Weighted clusters for the spin-1/2 ring-exchange model on the bilayer checkerboard lattice, J = (1, 1, 1), K = 0.1

Spins 1/2 sit on the infinite bilayer checkerboard lattice. Its 2D cell has four sites (A1 to A4), and A2(−1,0) is A2 shifted by (−1,0) cells. Each cell's 14 bonds form three symmetry classes:
class 1, J₁ = 1: A1–A2, A1–A2(−1,0), A1–A2(0,1), A1–A2(−1,1), A3–A4, A3–A4(1,0), A3–A4(0,−1), A3–A4(1,−1) (in a layer, making separate nets)
class 2, J₂ = 1: A1–A1(0,1), A2–A2(1,0), A3–A3(1,0), A4–A4(0,1) (in a layer, making chains)
class 3, J₃ = 1: A1–A4, A2–A3 (rungs, making dimers)
H = Σ J Sᵢ·Sⱼ + K Σ R counts each bond once, with K = 0.1 and ħ = 1. Each cell has a term R on the rings A1–A2–A1(1,0)–A2(0,1) and A3–A4–A3(0,1)–A4(1,0). It is the cyclic permutation of the four spins plus its inverse. Bound the ground-state energy per site, e.

Bounds are rounded outwards (lower ones down, upper ones up), and a tiny safety margin can shift even round values. Gaps and percentages come from the printed numbers.

Let c₁, c₂, c₃ be the means of ⟨S·S⟩ over each class and r that of ⟨R⟩ over the rings. Then e = 2c₁ + c₂ + 0.5 c₃ + 0.05 r. One bond has S·S = −3/4, 1/4 at total spin 0, 1, with levels −0.75, 0.25. R lies between −2 and 2. Term by term, e ≥ −(7/2) × 0.75 − (1/2) × 0.2 = −2.7250.

Any state bounds e from above. These repeat a unit along the given cell vectors, perhaps with commuting or disjoint gates on top, so that interval arithmetic can evaluate them on the infinite lattice.
optimized unit | repeated by | e ≤
eight unentangled spins | (1,1) (1,−1) | −0.4 + 10⁻⁶
one 16-site cluster | (2,0) (1,−2) | −0.5786
one 16-site cluster joined by four 4-site gates | (2,−2) (1,1) | −0.6041

For Anderson's cluster bound, spread one cell's total couplings, 8 for c₁, 4 for c₂, 2 for c₃ and 0.2 for r, over the matching terms in a cluster, to make an operator W. Averaged over its symmetry copies, ⟨W⟩ = 4e in the ground state, so e ≥ λ/4 for its lowest eigenvalue λ. The weights can be tuned, and other terms added with weights that cancel over equivalent places, since neither changes that average. These are five of 38 clusters tried with tuned weights, each the best trade-off of bound and simplicity in its size range, except IV, picked as a weaker contrast:
I, A1 with its seven neighbours and two further sites: A1, A4, A1(0,1), A1(0,−1), A2, A2(−1,0), A2(0,1), A2(−1,1), A1(1,0), A1(−1,0)
II, a triangle with nine of its 13 neighbours: A1, A2, A1(0,−1), A2(−1,0), A3, A2(1,0), A4, A4(0,−1), A1(1,0), A1(1,−1), A2(0,1), A2(0,−1)
III, a tetrahedron with nine of its 16 neighbours: A1, A2, A1(0,−1), A2(−1,0), A3(−1,0), A3, A4, A4(0,−1), A2(−2,0), A1(−1,0), A1(−1,−1), A2(−1,1), A2(−1,−1)
IV, A1 with six of its seven neighbours and six further sites: A1, A1(0,1), A1(0,−1), A2, A2(−1,0), A2(0,1), A2(−1,1), A1(1,0), A1(−1,0), A4(0,1), A4(0,−1), A1(0,2), A1(0,−2)
V, a class-1 square with its twelve neighbours: A1, A2, A1(1,0), A2(0,1), A3, A4, A3(0,1), A4(1,0), A1(0,1), A1(0,−1), A2(1,0), A2(−1,0), A1(1,1), A1(1,−1), A2(1,1), A2(−1,1)

The table has certified lower bounds on e, with the number of free weights in brackets. The gap is from a row's best bound to the best trial state's energy, relative to 0.6166, that state's depth below the infinite-temperature energy 0.0125.
cluster | sites | bonds by class | equal weights | tuned weights | added pair terms | added four-site terms | gap | seconds
I | 10 | 12+4+1 | −1.0374 | −0.7509 (3) | −0.7463 (6) | −0.7359 (24) | 21% | 0.6
II | 12 | 14+5+3 | −0.9417 | −0.7433 (11) | −0.7338 (25) | not run | 21% | 1
III | 13 | 16+6+4 | −0.9276 | −0.7408 (14) | −0.7300 (32) | not run | 20% | 4
IV | 13 | 12+6+2 | −1.0232 | −0.8487 (4) | −0.8377 (11) | not run | 38% | 0.9
V | 16 | 20+8+4 | −0.8439 | −0.7163 (4) | −0.7146 (8) | not run | 18% | 24
On V, tuned weights close 53% of the gap from −0.8439 and added pair terms 0.71%. The 12 sites of II beat the 13 of IV by 0.1039.

Number the sites of V from 1 to 16. Each row's terms share its weight evenly.
for | terms | equal weight | mean in a ground state of that W | tuned weight
c₁ | 1–2, 1–4, 2–3, 3–4 | 1.6 | −0.255 | 2.66
c₁ | 1–12, 1–16, 2–10, 2–14, 3–11, 3–15, 4–9, 4–13 | 3.2 | 0.147 | 3.99
c₁ | 5–6, 5–8, 6–7, 7–8 | 1.6 | −0.312 | 0.51
c₁ | 9–16, 10–12, 11–14, 13–15 | 1.6 | −0.678 | 0.84
c₂ | 1–9, 1–10, 2–11, 2–12, 3–13, 3–14, 4–15, 4–16 | 4 | −0.205 | 4
c₃ | 1–6, 2–5, 3–8, 4–7 | 2 | −0.487 | 2
r | 1–2–3–4 | 0.1 | −0.409 | 0.18
r | 5–6–7–8 | 0.1 | −0.202 | 0.02
Equal weights let c₁ be −0.678 on 9–16 but 0.147 on the equivalent 1–12. Tuning gives these two terms the weights 0.21 and 0.50, and both means become −0.145 in a mixture of the tuned W's lowest states. For total Sᶻ = 0, 1, 2, 3, 4, W's lowest levels are −2.8653, −2.8653, −2.8653, −2.8328, −2.8158, and no other sector goes below the least of them. With these rounded weights, interval Cholesky factorization proves W ≥ −2.8653, so e ≥ −0.7164. The table's −0.7163 comes from a separate certificate, with the weights tuned to seven decimals.

That optimum still tells apart operators that the lattice makes equivalent. Added terms equalize the set below, the best of up to four tried, using one of the four further free weights.
added terms | mean beforehand | weight
S·S on 1–5, 1–7, 2–6, 2–8, 3–5, 3–7, 4–6, 4–8 | 0.066 | −0.41
S·S on 5–10, 5–14, 6–12, 6–16, 7–9, 7–13, 8–11, 8–15 | 0.099 | 0.41
The eight earlier weights are now 2.66, 4.28, 0.18, 0.88, 4, 2, 0.15, 0.05. With this rounding, W ≥ −2.8585, so e ≥ −0.7147, a gain of 0.0017. The table's −0.7146 comes from a separate certificate, with all eight free weights tuned to seven decimals.

The best lower bound is the table's entry for V with added pair terms, whose certificate isn't printed. So −0.7146 ≤ e ≤ −0.6041, which is 0.2041 to 0.3146 below the unentangled state's −0.4. Diagonalizing 20 sites with periods (2,−1) (1,2) gives an uncertified −0.6624.
uncertified mean | optimum of cluster V | best trial state | difference × coefficient in e
c₁ | −0.1404 | −0.1350 | 0.0108
c₂ | −0.1880 | −0.0962 | 0.0918
c₃ | −0.4107 | −0.4701 | −0.0297
r | −0.8074 | −0.0578 | 0.0375
The last column adds up to 0.1104, which differs from cluster V's gap of 0.1105 owing to rounding.

Retuning cluster III, without added terms, at other values of K gives these bounds, beside its uncertified means:
K | e ≥ | c₁ | c₂ | c₃ | r
−0.5 | −1.0046 | −0.14 | −0.22 | −0.27 | 1.48
−0.3 | −0.8629 | −0.14 | −0.23 | −0.31 | 1.33
−0.1 | −0.7449 | −0.15 | −0.21 | −0.39 | 0.95
0.3 | −0.8425 | −0.17 | −0.17 | −0.32 | −1.16
0.5 | −0.9668 | −0.18 | −0.15 | −0.26 | −1.31
0.9 | −1.2419 | −0.19 | −0.12 | −0.20 | −1.42
Used as a trial state at another K, the original ground state has energy e + (0.5 r)(K − 0.1), which can't be below that row's bound. Since e ≤ −0.6041, K = 0.9 gives r ≥ (−1.2419 + 0.6041)/0.4 ≥ −1.595 and K = −0.3 gives r ≤ (−0.8629 + 0.6041)/(−0.2) ≤ 1.294.